Rydberg blockade on an 8-site fragment of the face-centred cubic lattice, at detuning Δ = 2

Among 8 atoms, the blockaded pairs are 1–2, 1–4, 1–5, 1–6, 2–5, 2–6, 2–7, 3–4, 4–5, 5–6, 6–7, 7–8. No such pair may be doubly excited. In units of half the Rabi frequency, H = −Σ σˣᵢ − Δk on the allowed configurations, where k counts excited atoms and Δ = 2. Bound the lowest energy E₀.

Bounds, including those on Hψ/ψ, ⟨k⟩ and the cliques' levels, are rounded outwards (lower ones down, upper ones up). Widths come from the printed bounds.

Keeping the blockade only inside the cliques {1,2,5,6}, {3,4}, {7,8} enlarges the space, which can only lower the energy. Each clique is then a superatom whose drive grows as √size, with lowest level −(2 + √(4 + 4×4))/2 > −3.237 and −(2 + √(4 + 4×2))/2 > −2.733, so E₀ ≥ −3.237 − 2×2.733 = −8.703.

Off-diagonal elements are ≤ 0, so E₀ ≥ min Hψ/ψ for any ψ > 0 (Barta). The N(k) configurations with k excitations leave at most F(k) atoms free to be excited. Take ψ = 0.81ᵏ. Then Hψ/ψ (last column) is lowest for an excited set that leaves the most free:
k | N | such a set | its free atoms | F | −k/0.81 − 2k − 0.81F ≥
0 | 1 | {} | {1…8} | 8 | −6.48
1 | 8 | {3} | {1,2,5,6,7,8} | 6 | −8.1
2 | 16 | {3,8} | {1,2,5,6} | 4 | −9.71
3 | 8 | {1,3,7} | {} | 0 | −9.71
So this ψ gives E₀ ≥ −9.71. From above, ψ = 1.4ᵏ weights the rows by N×1.96ᵏ ≈ 1, 15.7, 61.5, 60.2. The unrounded weights give ⟨k⟩ ≥ 2.3075, so E₀ ≤ −(2 + 2/1.4)⟨k⟩ ≤ −7.91.

Now let ψ be any function of k. Barta gives E₀ ≥ −9.39 if every ratio r(k) = ψ(k+1)/ψ(k) has F(k)r(k) ≤ 9.39 − 2k − k/r(k−1). Rounding each down:
  r(0) = 9.39/8 → 1.173
  r(1) = (9.39 − 2 − 1/1.173)/6 → 1.089
  r(2) = (9.39 − 4 − 2/1.089)/4 → 0.888
and finally 9.39 − 6 − 3/0.888 ≈ 0.012 ≥ 0. This is a tridiagonal eigenproblem with squared off-diagonals (k+1)F(k) = 8, 12, 12. Rayleigh's upper bound replaces F(k) by its mean (k+1)N(k+1)/N(k), giving 8, 2²×16/8 ≈ 8.00, 3²×8/16 ≈ 4.50.

Or each excited atom brings its own factor:
atoms | neighbours | factor | true occupation ≈
3, 8 | 3: {4} | 1.41 | 0.72
4, 7 | 4: {1,3,5} | 1.31 | 0.10
1, 2, 5, 6 | 1: {2,4,5,6} | 0.82 | 0.18
Of the 33 configurations, none is worse than the first of these three:
  none excited, all free: −4×0.82 − 2×1.41 − 2×1.31 ≥ −8.720
  {3} excited, {1,2,5,6,7,8} free: −2 − 1/1.41 − 4×0.82 − 1.31 − 1.41 ≥ −8.710
  {3,8} excited, {1,2,5,6} free: −4 − 2/1.41 − 4×0.82 ≥ −8.699
So E₀ ≥ −8.720, against −9.71 with one factor.

Barta's and Rayleigh's bounds, each optimized separately, with parameters counted after symmetry and widths relative to the 2.2729 that driving provably gains below −6:
  ψ(k), from the two tridiagonal eigenvalues (3 parameters): [−9.3838, −7.9405], 64%
  a factor per excited atom (3 parameters): [−8.6985, −8.2367], 20%
  × a function of k (5 parameters): [−8.6449, −8.2388], 18%
  × a factor per free atom (7 parameters): [−8.3303, −8.2704], 2.6%
  eigenvector (all 33 configurations): [−8.2730, −8.2729]

Eigenvectors also give E₀ ≥ −7.6959 at Δ = 1.75 and −8.8695 at 2.25. By concavity in Δ, the ground state's ⟨k⟩ lies between 4(8.2729 − 7.6959) = 2.308 and 4(8.8695 − 8.2729) = 2.3864. So a measurement finds one of the 8 maximum independent sets with probability ≥ ⟨k⟩ − 2 ≥ 0.308 (numerically 0.48).